Ising network of six spins with a mode that stretches one bond and shortens another

With Pauli matrices X, Y, Z, and no cut-off on the quanta, whose energy is the unit,
H = h + a†a + gV(a + a†), g = 0.8,
h = 0.5(X₁ + X₂ + X₃ + X₄ + X₅ + X₆) + 0.5(Z₁Z₂ + Z₁Z₄ + Z₂Z₃ + Z₂Z₄ + Z₂Z₅ + Z₂Z₆ + Z₃Z₄ + Z₃Z₆ + Z₄Z₅ + Z₅Z₆),
V = Z₁Z₂ − Z₂Z₄.
Enclose the lowest energy E.

Bounds are rounded outwards (lower ones down, upper ones up). Gaps come from the printed numbers.

h has the lowest level −3.985. With |A|² = A†A, dropping |a + gV|² leaves h − 0.64V² ≥ −6.317, where
V² = 2 − 2Z₁Z₄.
The bound ignores the commutators
C = [h, V] = −i(Y₁Z₂ + Z₁Y₂ − Y₂Z₄ − Z₂Y₄),
D = [V, C] = −2(X₁ + X₄) − 4X₂ + 4Z₁X₂Z₄,
C†C = 4 + 2(X₁X₂ − Y₁Y₄ − Z₁Z₄ + X₂X₄).

Eigenstates have ⟨[H, Va]⟩ = ⟨(C − V)a − gV²⟩ = 0. Adding cg times this and its adjoint turns the square into |a + g(1 − c)V − gcC|², and leaves h − g²[(1 + c²)V² − c(1 − c)D + c²C†C]. Its lowest level, a lower bound on E for any c, is at least −6.203 at c = 0.03, −6.149 at 0.05, −6.101 at 0.1, −6.177 at 0.15 and −6.348 at 0.2 (near the best of eleven values tried, 20 ms in all). For c = 0.1 the operator is
h − 0.6464V² + 0.0576D − 0.0064C†C = −1.3184 + 0.3848(X₁ + X₄) + 0.2696X₂ + 0.5(X₃ + X₅ + X₆) − 0.0128(X₁X₂ − Y₁Y₄ + X₂X₄) + 0.5(Z₁Z₂ + Z₂Z₃ + Z₂Z₄ + Z₂Z₅ + Z₂Z₆ + Z₃Z₄ + Z₃Z₆ + Z₄Z₅ + Z₅Z₆) + 1.8056Z₁Z₄ + 0.2304Z₁X₂Z₄.

The adiabatic bound works with the coordinate q = (a + a†)/2 instead. The zero-point energy of an oscillator of frequency κ gives a†a ≥ (1 − κ²)q² − (1 − κ)/2, and what is left can be minimized at each q. The lowest level of h + 1.6qV is concave in q, so it lies above its chords, and its slope is at most 3.2 in size. At q = −2, −1.75, …, 2 it is at least −9.028, −8.241, −7.457, −6.681, −5.916, −5.174, −4.491, −3.985, −3.985, −4.518, −5.219, −5.969, −6.738, −7.517, −8.302, −9.09, −9.881. With κ = 0.1 the worst piece is −3.574 − 3.152q + 0.99q² − 0.45, at q ≈ 1.592, so E ≥ −6.533. A finer and wider grid gives −6.533 at κ = 0.1, and a coherent state at q = 1.5625 gives E ≤ −6.056.

Ritz gives −4.828 with 1 quantum, −5.356 with 2, −5.864 with 4 and −6.0589 with 8. From below, E ≥ x if every 64×64 pivot Fₙ = h + n − x − (n + 1)g²VFₙ₊₁⁻¹V is positive, where a completed square shows Fₙ ≥ n/2 for large n. With that and Ritz at 27 quanta, E is in [−6.0640962, −6.0640961] (0.1 s). Relative to the shift from h's level (≈ 2.08) the gaps are 12% (square), 1.8% (commutator) and 23% (adiabatic).

uncertified means | h | V² | D | C†C
lowest level at c = 0 | −3.85 | 3.86 | 6.85 | 6.28
at c = 0.1 | −3.63 | 3.93 | 1.88 | 6.12
Ritz state, with ⟨a†a⟩ ≈ 2.5 | −3.59 | 3.95 | 1.44 | 6.14

As g varies, with the lower bounds on the left:
g | square | commutator (c) | adiabatic (κ) | E | coherent state
0.2 | −4.114 | −4.082 (0.2) | −4.237 (0.7) | [−4.059, −4.058] | −4.023
0.4 | −4.523 | −4.410 (0.2) | −4.693 (0.35) | [−4.348, −4.347] | −4.298
0.6 | −5.251 | −5.064 (0.15) | −5.447 (0.2) | [−5.009, −5.008] | −4.990
0.8 | −6.317 | −6.101 (0.1) | −6.533 (0.1) | [−6.065, −6.064] | −6.056
1.2 | −9.452 | −9.234 (0.05) | −9.699 (0.05) | [−9.211, −9.210] | −9.208
1.6 | −13.901 | −13.690 (0.02) | −14.170 (0) | [−13.670, −13.669] | −13.666